Closed-walk bounds for the Kitaev model on the square-hexagon-dodecagon lattice, K = (1, 3, 2)

Spins 1/2, with their three Pauli matrices Γ, sit on the infinite square-hexagon-dodecagon lattice (4.6.12). Its 2D cell has twelve sites (A1 to A12), and A10(−1,1) is A10 shifted by (−1,1) cells. Each cell's 18 bonds form three symmetry classes:
class 1, K₁ = 1: A1–A4, A2–A3, A5–A6, A7–A9, A8–A11, A10–A12 (making dimers)
class 2, K₂ = 3: A1–A2, A3–A4, A5–A11, A6–A8, A7–A10, A9–A12 (making dimers)
class 3, K₃ = 2: A1–A5, A2–A10(−1,1), A3–A8(0,1), A4–A9, A6–A7, A11–A12(−1,0) (making dimers)
A site uses a different Γ for each of its bonds in H = Σ K ΓᵢΓⱼ. Bound the ground-state energy per site, e, without assuming a flux sector.

Bounds are rounded outwards (lower ones down, upper ones up), and any percentage after “over” down. Gaps come from the printed bounds.

Kitaev's mapping turns H into free Majorana fermions with conserved bond signs uᵢⱼ = −uⱼᵢ = ±1. For the best signs, e = −⟨|ε|⟩/2, averaged over the eigenvalues ε of Mᵢⱼ = iKuᵢⱼ. Row sums show |ε| ≤ 6. The moments μₙ = ⟨εⁿ⟩ count closed walks, and odd loops cancel against their reverses. Let w₁, w₂, w₃ be the mean product of iu around these loops, from −1 (π flux) to 1:
w₁: A1–A2–A3–A4, three squares a cell
w₂: A1–A4–A9–A7–A6–A5, two hexagons a cell
w₃: A1–A2–A3–A4–A9–A7–A6–A5, six octagons a cell
With ΣK² = 14 at A1,
  μ₂ = 14
  μ₄ = 294 + 18w₁
  μ₆ = 7076 + 972w₁ + 16w₂
  μ₈ = 182344 + 40248w₁ + 1472w₂ + 576w₃

Cauchy–Schwarz gives e ≥ −√μ₂/2 ≥ −1.8709. An even polynomial that touches t = |ε| from above at 2 and 5 uses more:
  5900 + 2211t² − 68t⁴ + t⁶ − 6860t = (t − 2)²(t − 5)²(59 + 14t + t²) ≥ 0.
Averaging gives 6860⟨|ε|⟩ ≤ 23938 − 252w₁ + 16w₂, which is at most 24206, at w₁ = −1 and w₂ = 1. So e ≥ −247/140 > −1.7643.

For a trial sector, take u = 1 along each bond as listed, but −1 on A10–A12 and A1–A5, repeated in every cell. Then w₁ = −1, w₂ = 1 and w₃ = −1, and this sector has μ₄ = 276 and μ₆ = 6120. Hölder's inequality gives e ≤ −√(μ₂³/μ₄)/2 ≤ −1.5765, and polynomials under |ε| of degree 8, 12, 16, 20 and 60 give −1.6952, −1.7407, −1.7455, −1.7465 and −1.7475. An uncertified band sum is −1.7475.

Any even polynomial above |ε| on [0, 6] bounds e from below once every loop is given its worst flux. A linear program picks one of each degree, and Sturm's theorem checks it. The last two columns describe the uncertified optimum, and like the gap they use the loop relations.
degree | loop types | e ≥ | with loop relations | relative gap to −1.7475 | touches at t | w₁, w₂, w₃
2 | 0 | −1.8709 | −1.8709 | 7.1% | 3.7 | –
4 | 1 | −1.8069 | −1.8069 | 3.4% | 3.2, 6.0 | −1
6 | 2 | −1.7607 | −1.7607 | 0.76% | 2.3, 4.8 | −1, 1
8 | 3 | −1.7554 | −1.7554 | 0.45% | 2.1, 4.6, 6.0 | −1, 1, −1
10 | 5 | −1.7493 | −1.7484 | 0.052% | 1.8, 3.7, 5.0 | −1, 1, −1
12 | 8 | −1.7482 | −1.7482 | 0.040% | 1.7, 3.7, 5.0, 6.0 | −1, 1, −1
14 | 14 | −1.7481 | −1.7479 | 0.023% | 1.7, 3.4, 4.1, 5.0 | −1, 1, −1
16 | 32 | −1.7481 | −1.7478 | 0.017% | 1.7, 3.1, 3.9, 5.0, 6.0 | −1, 1, −1
18 | 62 | −1.7481 | −1.7477 | 0.011% | 1.6, 2.3, 3.7, 4.8, 5.0 | −1.00, 1, −1.00
20 | 157 | −1.7481 | −1.7476 | 0.0057% | 1.6, 2.1, 3.7, 4.6, 5.0, 6.0 | −1, 1, −1
Loops of types 1 and 2 merge into one of type 3, whose sign is their product. That relation requires −w₁ + w₂ + w₃ ≤ 1. Without the relations, the optimum at degree 10 has w₁ = −1, w₂ = 1 and w₃ = 0.31, which makes the left side 2.31.

The best lower bound is the table's entry for degree 20 with loop relations, from a separate polynomial that isn't printed. So −1.7476 ≤ e ≤ −1.7475. At degree 20 with the loop relations, w₁ ≥ −0.99 would force e ≥ −1.7474, so over 99% of those squares have π flux; and w₂ ≤ 0.8 would force e ≥ −1.7474, so over 90% of those hexagons have zero flux; and w₃ ≥ −0.8 would force e ≥ −1.7474, so over 90% of those octagons have π flux.